Twelve s and d bosons between the U(5) and SU(3) limits: the lowest L = 0 level

In the interacting boson model of a nucleus, twelve bosons occupy one s and five d states. With n_d the number of d bosons, d̃_m = (−1)^m d_(−m) and T_k = [d† × d̃] coupled to rank k,
H = 95 n_d − Q·Q + 5 T₄·T₄, Q = d†s + s†d̃ − (√7/2) T₂,
in units of the quadrupole strength. Bound E, the lowest energy with angular momentum L = 0.

After allowing for any numerical error, bounds are rounded outwards (lower ones down, upper ones up), and gaps come from the printed numbers. In the pair matrices, diagonal elements are rounded down, and the others away from zero.

Q is a generator of SU(3), and Q·Q = C/2 − 3L(L + 1)/8, with the Casimir C = λ² + μ² + λμ + 3λ + 3μ. Also T₄·T₄ = 18n_d(n_d + 5)/35 − [3τ(τ + 3) + L(L + 1)]/14, with τ the d bosons' seniority. So at L = 0, H = f − 0.5 C, with f = (755/7) n_d + (18/7) n_d² − (15/14) τ(τ + 3), and E is at least the sum of the parts' minima. This L allows τ = 0, 3, 6, 9, 12 with n_d = τ, τ + 2, …, and f is least at n_d = 0, τ = 0. With C ≤ 24·27 (at λ = 24, μ = 0), E ≥ 0 − 324 ≥ −324.00.

H is also a sum over 66 pairs, once one-body terms are shared among 11 partners. On the pair states (s², d²) of spin 0, (sd, d²) of spin 2 and d² of spin 4, the pair Hamiltonian, rounded so that its lowest eigenvalues can only fall, is [−0.9091, −4.4722; −4.4722, 32.909], [6.75, 3.7417; 3.7417, 24.3019] and 17.5519, with lowest eigenvalues ≥ −1.4906, 5.9856 and 17.5519. So E ≥ 66·(−1.4906) ≥ −98.38. Fixing ⟨L·L⟩ = 0 gives −83.27. That optimum is no state, since its unrounded moments give ⟨T₃·T₃⟩ ≈ −0.81.

Squares of one-body operators can't be negative, so they can be subtracted from H first, as can any multiple of L·L, which vanishes in this sector. The best choice, rounded, is O₁†·O₁ + 1.88168 L·L, with O₁ = −0.2911 d†s + 2.4407 s†d̃ + 0.5375 (√7/2) T₂. The pair matrices become [−0.9862, −1.2948; −1.2948, 51.2503], [−0.9442, 1.5801; 1.5801, 32.5809] and −1.0182, with lowest eigenvalues ≥ −1.0183, −1.0186 and −1.0182. So E ≥ 66·(−1.0186) ≥ −67.23. Unrounded, the bound is −67.21. Reoptimized, it falls to −75.05 without the squares of rank 2, while any other one kind can be left out to these digits.

The lowest L = 0 states of the three symmetry limits, and diagonalization (358 states), give upper bounds. The relaxations' moments are uncertified.
source | bound on E | ⟨n_d⟩ | ⟨n_d²⟩ | ⟨Q·Q⟩ | ⟨T₄·T₄⟩
U(5) vibrator | ≤ −59.99 | 0 | 0 | 60.00 | 0
O(6) γ-soft rotor | ≤ 403.36 | 5.08 | 29.19 | 219.29 | 28.07
SU(3) rotor | ≤ 643.77 | 7.65 | 61.46 | 324.00 | 48.16
diagonalization | ≤ −67.16 | 0.08 | 0.16 | 76.07 | 0.29
with squares (40 ms) | ≥ −67.21 | 0.08 | 0.17 | 76.27 | 0.29
pairs and L·L (20 ms) | ≥ −83.27 | 0.16 | 1.94 | 107.43 | 1.76
So −67.21 ≤ E ≤ −67.16, with the lower bound from the unrounded squares, which aren't printed. Relative to the quadrupole energy 76.07, the gaps are 338% for the separate Casimirs, 21% for pairs with ⟨L·L⟩ fixed and 0.066% with squares.

Two lower bounds and the upper bound, for even L up to 8:
L | Casimirs | with squares | E ≤
0 | −324.00 | −67.21 | −67.16
2 | −217.75 | −55.76 | 14.21
4 | −108.36 | −28.79 | 98.36
6 | 4.17 | 13.65 | 186.01
8 | 119.85 | 72.36 | 277.49
E(2) − E(0) lies between 11.40 and 81.42, and the ratio [E(4) − E(0)]/[E(2) − E(0)] between 0.47 and 14.52.